Temple's bound for H₅⁴⁺ as a piece of the face-centred cubic lattice

Nuclei 1–5, each of charge 1, are fixed at (0,1,0), (1,0,0), (1,2,0), (2,0,1) and (3,1,1), in units of 2/√2. An electron in ℝ³, at distances r₁, …, r₅ from them, has H = −½Δ − 1/r₁ − … − 1/r₅ in atomic units. We enclose its ground energy E from a trial function's mean ⟨H⟩ and variance σ².

Bounds are rounded outwards (lower ones down, upper ones up), and gaps come from the printed numbers. Each basis's ⟨H⟩ and Eckart's numerator are rounded up, and ρ and Eckart's denominator down.

The point group is C₁, and no two sites are equivalent. The distances, which the sums use unrounded, are
site | to 1 | to 2 | to 3 | to 4 | to 5 | others' charge/distance, summed | ⟨H⟩ in its 1s orbital
1 | 0 | 2 | 2 | 3.46 | 4.47 | 1.51 | −1.96
2 | 2 | 0 | 2.83 | 2 | 3.46 | 1.64 | −2.08
3 | 2 | 2.83 | 0 | 3.46 | 3.46 | 1.43 | −1.90
4 | 3.46 | 2 | 3.46 | 0 | 2 | 1.58 | −2.02
5 | 4.47 | 3.46 | 3.46 | 2 | 0 | 1.30 | −1.77

If ρ is at most the next level, then ⟨(H−E)(H−ρ)⟩ ≥ 0, so E ≥ ⟨H⟩ − σ²/(ρ − ⟨H⟩) once ⟨H⟩ < ρ. Birman–Schwinger with N Sturmian shells on each of the 5 sites and a bounded tail certifies these floors under the first three levels:
N | lowest | second | third | time
2 | −2.92 | −2.83 | −2.74 | 70 ms
4 | −2.38 | −2.11 | −1.93 | 0.1 s
6 | −2.34 | −2.03 | −1.84 | 0.7 s
8 | −2.33 | −2.02 | −1.83 | 4.0 s
9 | −2.322 | −2.011 | −1.820 | 7.3 s
So take ρ = −2.02.

As a first trial function u, add up
7e^(−1.2r₁²);
2e^(−0.15r₂²) + 10e^(−1.2r₂²);
e^(−0.15r₃²) + 4e^(−1.2r₃²);
e^(−0.15r₄²) + 7e^(−1.2r₄²);
3e^(−1.2r₅²).
With T = −½Δ and V = T − H, normalized u has ⟨T⟩ = 0.587, ⟨V⟩ = 2.776, ‖Tu‖² = 1.334, 2⟨Tu,Vu⟩ = 4.827 and ⟨V²⟩ = 8.968. So ⟨H⟩ is in [−2.190, −2.189] and σ² = ‖Hu‖² − ⟨H⟩² ≈ 1.334 − 4.827 + 8.968 − 4.792, from unrounded integrals, is at most 0.683, which gives E ≥ −2.190 − 0.683/0.169 ≥ −6.24.

Now give each site Gaussians with exponents 0.03×2.5ʲ, j = 0–31 for s, 1–10 for p, 1–6 for d and 2–4 for f; the interval integrals take 24 s. Temple uses the Ritz vector, and Lehmann's bound is Temple's maximized over the basis, which grows in j or in angular momentum, whichever gives the smaller σ². The split is the percentage of σ² within 0.1 of a site, from 0.1 to 1, and beyond 1 (uncertified).
basis | size | ⟨H⟩ | σ² ≤ | split | Temple | Lehmann | its gap/(−E)
s, j≤3 | 20 | −2.222 | 0.481 | 32/51/17 | −4.61 | −4.47 | 97%
s, j≤6 | 35 | −2.268 | 0.302 | 67/19/14 | −3.49 | −3.37 | 48%
s, j≤10 | 55 | −2.270 | 0.113 | 41/22/37 | −2.73 | −2.70 | 19%
sp, j≤10 | 205 | −2.315 | 0.0479 | 87/4/9 | −2.48 | −2.47 | 6.7%
sp, j≤15 | 230 | −2.3152 | 0.0101 | 44/15/41 | −2.350 | −2.347 | 1.4%
spd, j≤15 | 380 | −2.3169 | 0.00471 | 93/2/5 | −2.333 | −2.333 | 0.69%
spd, j≤20 | 405 | −2.31695 | 0.000780 | 58/12/30 | −2.3196 | −2.3195 | 0.11%
spd, j≤25 | 430 | −2.31695 | 0.000383 | 14/24/62 | −2.3183 | −2.3181 | 0.050%
spdf, j≤25 | 535 | −2.317008 | 8.31×10⁻⁵ | 58/16/26 | −2.31729 | −2.31726 | 0.011%
spdf, j≤31 | 565 | −2.317008 | 4.08×10⁻⁵ | 14/33/53 | −2.31715 | −2.31712 | 0.0048%
In the last row Temple's bound is 4.08×10⁻⁵/0.297 ≈ 0.00014 under ⟨H⟩, and beats the Sturmian floor −2.322.

Raising the top exponent from 27940 to 2.7×10⁶ divides σ² by 6.0 and lifts Temple's bound by 0.013, while the unrounded ⟨H⟩ moves by 6×10⁻⁹. A missing cusp costs variance in proportion to (charge × ψ)² at the site. The best ψ has |ψ| = 0.29 at {1}, |ψ| = 0.42 at {2}, |ψ| = 0.21 at {3}, |ψ| = 0.31 at {4} and |ψ| = 0.12 at {5}, which, counting every site, predicts shares of 20%, 43%, 11%, 23% and 3% (rounded to total 100%); within 0.1 of the sites, the row spd, j≤15 has 20%, 43%, 11%, 23% and 3% (rounded to total 100%).

Leaving out some of the 565 functions moves the two unrounded bounds as follows:
left out | ⟨H⟩ rises by | Lehmann falls by
j>10 | 5.5×10⁻⁶ | 0.13
exponents up to 0.075 | 8.4×10⁻⁷ | 8.0×10⁻⁶
p | 0.0020 | 0.032
d | 0.00097 | 0.010
f | 5.1×10⁻⁵ | 0.00083
those on {1} | 0.0082 | 0.012
those on {2} | 0.018 | 0.20
those on {3} | 0.0051 | 0.010
those on {4} | 0.0095 | 0.011
those on {5} | 0.0015 | 0.0031

The second level's floor from N = 2, −2.83, is under E itself and can't serve as ρ. With ρ = −2.11 from N = 4, Temple's last gap would be 0.00020 in place of 0.00014. Lehmann's method with two levels under ρ = −1.82 gives E ≥ −2.31708. Its floor for the second level, with the second Ritz value, puts that level in [−2.00247, −2.00233], which is [0.31453, 0.31475] above E. By Eckart's inequality, at most (⟨H⟩ − E)/(ρ − E) ≤ 7.2×10⁻⁵/0.297 ≤ 0.00025 of the last Ritz vector's squared norm lies outside the true state. Altogether −2.31708 ≤ E ≤ −2.317008.